6 repelling beads joined by 7 springs

Classical beads a to f move in three dimensions. Each of the springs ab, ad, bc, bd, cd, cf, de has the energy r²/2, and each of the 15 pairs of beads adds 1/r, r being their distance. Springs can cross. Enclose the lowest energy E₀.

Bounds are rounded outwards (lower ones down, upper ones up), the best c down, and energies in other dimensions up. Gaps come from the printed bounds.

For any w > 0, 1/r ≥ m(w) − wr²/2 with m = (3/2)w^(1/3), and equality at w = 1/r³. Giving each pair a weight w leaves Σ m(w) plus a quadratic form in the positions, with the matrix Ω = L − L(w), where L is the springs' graph Laplacian and L(w) that of the weights. So Ω ⪰ 0 proves E₀ ≥ Σ m(w).

Equal weights. The degrees are 2, 3, 3, 4, 1, 1, and det(λ − L) = λ(λ² − 5λ + 3)(λ³ − 9λ² + 23λ − 16). Its lowest nonzero root, 0.6972, must cover the eigenvalue 6w of L(w), so w = 0.1162 and E₀ ≥ 10.97.

Paths. There are 7, 6, 2 pairs at graph distances D = 1, 2, 3. Try w = c/D³. By Cauchy–Schwarz a pair's r² is at most D times the sum of r² along a shortest path, so it loads each spring there by c/D², shared equally among such paths. The loads, divided by c, are
de: 1 + 3/4 + 1/9 = 1.8611
cd: 1 + (5/2)/4 + (3/2)/9 = 1.7917
cf: 1 + 2/4 + 2/9 = 1.7222
ad bc: 1 + (3/2)/4 + (1/2)/9 = 1.4306
bd: 1 + 1/4 = 1.25
ab: 1 + (1/2)/4 + (1/2)/9 = 1.1806
Loads up to 1 keep Ω ⪰ 0, so c ≈ 0.5373. The unrounded c gives m ≈ 1.2195, 0.6097, 0.4065 and E₀ ≥ 13.00. Testing Ω directly allows c = 0.6112, for 13.57.

Free weights. E is convex in the Gram matrix of the beads, so its minimum in 5 dimensions is easy to find, and its unrounded distances give the best w, here rounded down.
pairs | D | r | w | m
ab | 1 | 1.033 | 0.907 | 1.45198
ad | 1 | 1.158 | 0.644 | 1.29535
bc | 1 | 1.105 | 0.74 | 1.35676
bd | 1 | 1.026 | 0.926 | 1.46205
cd | 1 | 1.293 | 0.462 | 1.15959
cf | 1 | 1.212 | 0.562 | 1.23786
de | 1 | 1.262 | 0.497 | 1.18816
ac | 2 | 2.028 | 0.119 | 0.73780
ae | 2 | 2.056 | 0.115 | 0.72944
be | 2 | 2.283 | 0.084 | 0.65693
bf | 2 | 2.227 | 0.0904 | 0.67321
ce | 2 | 2.335 | 0.0785 | 0.64227
df | 2 | 2.474 | 0.066 | 0.60619
af | 3 | 3.216 | 0.03 | 0.46608
ef | 3 | 3.340 | 0.0268 | 0.44889
Ω has the diagonal 0.185, 0.253, 1.039, 1.405, 0.199, 0.225, and exact elimination finds only the positive pivots 0.185, 0.206, 0.767, 0.008, 0.0005. So E₀ ≥ 14.1125. Weights of 14 digits (<0.01 s) give 14.118563, and with the best of 150 descents in 3D,
14.118563 ≤ E₀ ≤ 14.118564.

Relative to the upper bound, the gap is 22% with equal weights, 7.9% with paths, 3.9% with the best c and under 0.0001% with free weights. The relaxed optimum spans 2 dimensions (numerically), with Σx² = 7.37, 2.79 along its principal axes. In a ground state the form ½ Σ Ω_ij x_i·x_j of the 14-digit weights can't exceed their gap, 1×10⁻⁶. Past its lowest 3, the eigenvalues of that Ω exceed 0.25, so the squared distances from a plane sum to at most 8×10⁻⁶. In 1D the best found is 15.540.